Handy–Bessis bounds for the double well x¹⁰ − 8x⁴ − 0.5x²

A particle on the whole line has H = ½p² + V, with V = x¹⁰ − 8x⁴ − 0.5x² and ħ = m = 1. V has local minima of −11.2 at x ≈ ±1.22; a local maximum of 0 at x = 0. Bound the lowest level, E₀.

Bounds, including derived ones, are rounded outwards (lower ones down, upper ones up). Widths come from the printed numbers, and keep two significant digits.

The lowest state has no node, so μₜ = ∫xᵗψ dx are the moments of a positive measure. For a test function h, (H − E)h = R with
  R = −0.5h″ + (x¹⁰ − 8x⁴ − 0.5x² − E)h.
At E = E₀, ∫Rψ dx = 0. Taking h = xᵗ for even t gives
  μₜ₊₁₀ − 8μₜ₊₄ − 0.5μₜ₊₂ − Eμₜ − 0.5t(t − 1)μₜ₋₂ = 0
With μ₀ = 1, in terms of E, μ₂, μ₄, μ₆ and μ₈,
  μ₁₀ = E + 0.5μ₂ + 8μ₄
  μ₁₂ = 1 + Eμ₂ + 0.5μ₄ + 8μ₆
  μ₁₄ = 6μ₂ + Eμ₄ + 0.5μ₆ + 8μ₈
  μ₁₆ = 8E + 4μ₂ + 79μ₄ + Eμ₆ + 0.5μ₈
  μ₁₈ = 8 + 0.5E + 0.25μ₂ + 8Eμ₂ + 8μ₄ + 92μ₆ + Eμ₈

Their Hankel matrix must be positive. For instance,
  μ₆μ₁₀ − μ₈² = Eμ₆ + 0.5μ₂μ₆ + 8μ₄μ₆ − μ₈² ≥ 0
  μ₈μ₁₂ − μ₁₀² = −E² − Eμ₂ − 16Eμ₄ + μ₈ − 0.25μ₂² − 8μ₂μ₄ + Eμ₂μ₈ − 64μ₄² + 0.5μ₄μ₈ + 8μ₆μ₈ ≥ 0
Where that fails, some h has R > 0, which the integral above forbids at E₀. At E = −6,
  h = x⁸ − 5x⁶ + 6x⁴ + 0.8x² + 0.75
  h″ = 56x⁶ − 150x⁴ + 72x² + 1.6
  R = x¹⁸ − 5x¹⁶ + 6x¹⁴ − 7.2x¹² + 40.25x¹⁰ − 39.5x⁸ − 67.4x⁶ + 104.6x⁴ − 31.575x² + 3.7
R is positive, with minimum 0.20 at x ≈ ±1.18. As h > 0 too, the local energy E + R/h exceeds E, and E₀ > −6 (Barta).
At E = −3,
  h = x¹² − 7x¹⁰ + 14x⁸ − 1.5x⁶ − 11x⁴ − 5.2x² − 1.6
  h″ = 132x¹⁰ − 630x⁸ + 784x⁶ − 45x⁴ − 132x² − 10.4
  R = x²² − 7x²⁰ + 14x¹⁸ − 9.5x¹⁶ + 44.5x¹⁴ − 110.7x¹² − 83.6x¹⁰ + 445.75x⁸ − 349.4x⁶ + 4.9x⁴ + 51.2x² + 0.4
R is positive, with minimum 0.40 at x = 0. Here h changes sign at x ≈ ±1.55. Kept only where h < 0, so that hR < 0, the test function is a trial state of energy below E, so E₀ < −3.
The table has the best bounds found as more moments are used, each with an exactly checked h. Diagonalization guides the search for E. The interval's width is relative to the first excitation energy, E₁ − E₀ ≈ 0.0603.

moments up to | largest parity block | E₀ | width | seconds
x¹⁰ | 3 | ≥ −11.212 | — | 0.02
x¹² | 4 | ≥ −11.212 | — | 0.02
x¹⁴ | 4 | ≥ −11.015 | — | 0.03
x¹⁶ | 5 | [−8.269, 0.609] | 150 | 0.03
x²⁰ | 6 | [−5.707, −2.204] | 58 | 0.03
x²⁴ | 7 | [−4.581, −3.417] | 19 | 0.04
x²⁸ | 8 | [−4.242, −3.947] | 4.9 | 0.05
x³² | 9 | [−4.107, −4.032] | 1.2 | 0.06
x⁴⁰ | 11 | [−4.0787, −4.0746] | 0.068 | 0.09

Any positive factor may multiply both the measure and the test function, which changes the recursion. With moments up to x³², and factors scaled to the diagonalized state's size:

factor | E₀ | width
exp(−0.1x²) | [−4.114, −4.039] | 1.2
exp(−0.2x²) | [−4.121, −4.042] | 1.3
exp(−0.6x²) | [−4.144, −4.057] | 1.4
exp(−0.04x⁴) | [−4.110, −4.047] | 1.0
exp(−0.1x⁴) | [−4.112, −4.058] | 0.90
exp(−0.2x⁴) | [−4.106, −4.071] | 0.58

With the factor exp(−0.2x⁴),
  R = −0.5h″ + 0.8x³h′ + (x¹⁰ − 0.32x⁶ − 8x⁴ + 0.7x² − E)h
  μₜ₊₁₀ − 0.32μₜ₊₆ − 8μₜ₊₄ + 0.1(8t + 7)μₜ₊₂ − Eμₜ − 0.5t(t − 1)μₜ₋₂ = 0

moments up to | E₀ with this factor | width | seconds
x¹⁰ | ≥ −10.456 | — | 0.02
x¹² | [−8.865, 0.417] | 150 | 0.03
x¹⁴ | [−8.865, −0.535] | 140 | 0.03
x¹⁶ | [−8.636, −0.932] | 130 | 0.03
x²⁰ | [−4.625, −2.123] | 41 | 0.03
x²⁴ | [−4.581, −3.940] | 11 | 0.04
x²⁸ | [−4.106, −3.949] | 2.6 | 0.05
x³² | [−4.106, −4.071] | 0.58 | 0.07
x⁴⁰ | [−4.0786, −4.07721] | 0.023 | 0.1

E₀ is concave in the coefficient of x¹⁰ in V, with slope ⟨x¹⁰⟩. The same method gives E₀ ≥ −4.131 at 0.99 and E₀ ≥ −4.0273 at 1.01. The chords to E₀ ≤ −4.07721 at 1 put ⟨x¹⁰⟩ in [4.99, 5.38], and diagonalization gives 5.19.

Let E* be the lowest level for odd states. With test functions x exp(−0.2x⁴) h,
  R = −0.5h″ + (0.8x³ − x⁻¹)h′ + (x¹⁰ − 0.32x⁶ − 8x⁴ + 1.5x² − E)h
  μₜ₊₁₀ − 0.32μₜ₊₆ − 8μₜ₊₄ + 0.1(8t + 15)μₜ₊₂ − Eμₜ − 0.5t(t + 1)μₜ₋₂ = 0
  μ₁₀ = E − 1.5μ₂ + 8μ₄ + 0.32μ₆
  μ₁₂ = 3 + Eμ₂ − 3.1μ₄ + 8μ₆ + 0.32μ₈
  μ₁₄ = (400E + 11900μ₂ + 3200μ₄ + 1250Eμ₄ − 5747μ₆ + 10000μ₈)/1250
At E = −5,
  h = x⁸ − 5.6x⁶ + 9x⁴ − 3.7x² + 2.7
  h′ = 8x⁷ − 33.6x⁵ + 36x³ − 7.4x
  h″ = 56x⁶ − 168x⁴ + 108x² − 7.4
  R = x¹⁸ − 5.6x¹⁶ + 8.68x¹⁴ − 9.908x¹² + 52.52x¹⁰ − 101.096x⁸ + 7.036x⁶ + 129.53x⁴ − 104.45x² + 24.6
R is positive, with minimum 0.47 at x ≈ ±1.21. Also h > 0, so E* > −5.
At E = −3.7,
  h = x¹² − 8.6x¹⁰ + 26x⁸ − 32.5x⁶ + 20x⁴ − 14.4x² − 2.8
  h′ = 12x¹¹ − 86x⁹ + 208x⁷ − 195x⁵ + 80x³ − 28.8x
  h″ = 132x¹⁰ − 774x⁸ + 1456x⁶ − 975x⁴ + 240x² − 28.8
  R = x²² − 8.6x²⁰ + 25.68x¹⁸ − 37.748x¹⁶ + 91.58x¹⁴ − 290x¹² + 346.38x¹⁰ + 209.058x⁸ − 846.154x⁶ + 734.26x⁴ − 257.48x² + 32.84
R is positive, with minimum 0.65 at x ≈ ±1.04. Here h changes sign at x ≈ ±1.67, so E* < −3.7.
Moments up to x⁴⁰ put E* in [−4.0179, −4.01694], and E* − E₀ in [0.05931, 0.06166].